A one-dimensional cluster A₂BC with contact forces

The real line holds two bosons A of mass 2, one particle B of mass 1 and one particle C of mass 3. H = Σpᵢ²/2mᵢ + Σgᵢⱼδ(xᵢ − xⱼ) over six pairs (ħ = 1), where g(AA) = 0, g(AB) = −1, g(AC) = −4 and g(BC) = 0. Is A₂BC stable, and where is the bottom E of its spectrum?

Decimal bounds, including those on the margin of stability, are rounded outwards (lower ones down, upper ones up). Percentages come from the printed bounds.

A pair of reduced mass μ has the cusp exp(−κ|x|), with κ = −μg: κ(AA) = 0 × 1 = 0, κ(AB) = 1 × 2/3 = 2/3, κ(AC) = 4 × 6/5 = 24/5 and κ(BC) = 0 × 3/4 = 0. So AB is bound at −½ × 2/3 × 1 = −1/3 and AC is bound at −½ × 24/5 × 4 = −48/5.

Hall–Post: the internal kinetic energy is the sum of the pairs' relative ones with weights (mᵢ + mⱼ)/8, and each weight divides that pair's energy. That gives E ≥ −2 × (1/3)/(3/8) − 2 × (48/5)/(5/8) = −7312/225 ≥ −32.4978.

Barta: E is at least the least Hψ/ψ of any positive ψ. The product ψ of the six cusps cancels every δ, and decays in each gap at the rate a = Σκ of the pairs spanning it. With vᵢ = −∂ᵢ ln ψ/mᵢ, the six orderings up to reflection have
ordering | a | v | Hψ/ψ = −Σ½mv² | probability
AABC | 82/15, 164/15, 48/5 | −41/15, −41/15, 4/3, 16/5 | −1681/225 − 1681/225 − 8/9 − 384/25 = −7018/225 | 0.0275
AACB | 82/15, 164/15, 4/3 | −41/15, −41/15, 16/5, 4/3 | −1681/225 − 1681/225 − 384/25 − 8/9 = −7018/225 | 0.1983
ABAC | 82/15, 82/15, 48/5 | −41/15, 0, −31/15, 16/5 | −1681/225 − 961/225 − 384/25 = −6098/225 | 0.0551
ABCA | 82/15, 82/15, 82/15 | −41/15, 0, 0, 41/15 | −1681/225 − 1681/225 = −3362/225 | 0.0967
ACAB | 82/15, 82/15, 4/3 | −41/15, 0, 31/15, 4/3 | −1681/225 − 961/225 − 8/9 = −2842/225 | 0.3966
BAAC | 4/3, 82/15, 48/5 | −4/3, −31/15, −31/15, 16/5 | −8/9 − 961/225 − 961/225 − 384/25 = −5578/225 | 0.2258
The least value, in AABC and AACB, proves E ≥ −7018/225 ≥ −31.1912. The probabilities go as 1/Πa, and averaging with their unrounded values gives E ≤ −20.5888.

The v need not be a gradient. Squaring ∂ᵢ + mᵢvᵢ proves E ≥ −max Σ½mv² whenever the separation speeds of two neighbours, before and after their exchange, add up to at least −2g: 0 for AA, 2 for AB, 8 for AC and 0 for BC. The optimum rounds to this, with v reversed and negated in mirror images.
ordering | v | Σ½mv²
AABC | −2.28, −2.28, 1.22, 2.62 | 21.4376
AACB | −2.28, −2.28, 2.62, 1.22 | 21.4376
ABAC | −2.54, −0.17, −1.67, 2.85 | 21.4387
ABCA | −3.16, −0.1, −0.1, 3.38 | 21.43
ACAB | −3.39, −0.24, 2.86, 1.8 | 21.3781
BAAC | −1.5, −1.87, −1.87, 2.98 | 21.4394
In ACAB, for instance, AC has 3.15 + 4.85 = 8 with CAAB, CA has 3.1 + 4.9 = 8 with AACB and AB has −1.06 + 3.06 = 2 with ACBA. Hence E ≥ −21.4394.

For an upper bound, let the rate in a gap depend freely on the two groups that it separates: a = 5.9 for A–ABC, 1.5 for B–A₂C, 9.3 for C–A₂B, 10.1 for A₂–BC and 6.2 for AB–AC.
ordering | probability | v | Σ½mv² | contacts Σga
AABC | 0.0358 | −2.95, −2.1, 0.8, 3.1 | 27.85 | −10.1
AACB | 0.2222 | −2.95, −2.1, 43/15, 1.5 | 26.56 | −40.4
ABAC | 0.0584 | −2.95, −0.3, −1.55, 3.1 | 25.57 | −5.9 − 6.2 − 37.2 = −49.3
ABCA | 0.0920 | −2.95, −0.3, 0.1, 2.95 | 17.47 | −5.9 − 23.6 = −29.5
ACAB | 0.3620 | −2.95, −0.1, 2.35, 1.5 | 15.37 | −23.6 − 24.8 − 1.5 = −49.9
BAAC | 0.2296 | −1.5, −2.35, −1.55, 3.1 | 23.47 | −1.5 − 37.2 = −38.7
The unrounded entries give E ≤ −20.9295, and sums of 3, 8 and 24 such functions, with identical particles told apart and then symmetrized, give −20.9746, −21.0692 and −21.1036 (1.2 s).

Against E ≤ −21.1036, relative gaps are 54% for Hall–Post, 48% for Barta and 1.5% for the unrounded v, whose bound is −21.4189 (10 ms). Uncertified, the optimum's multipliers (and the trial state) give probability 0.310 (0.346) to ACAB, 0.256 (0.234) to AACB and 0.235 (0.226) to BAAC, the trial state's three likeliest orderings, while ⟨δ⟩ is 2.58 (2.81) for AA, 1.27 (1.29) for AB, 5.04 (4.96) for AC and 1.20 (1.25) for BC.

The same bound on the fragments gives thresholds of at least −20.0364 for B + A₂C, at least −10.0125 for A + ABC, −149/15 for AB + AC, at least −0.7640 for C + A₂B and 0 for A₂ + BC. So A₂BC is stable, by at least 1.0672, or about 5.1% of |E|.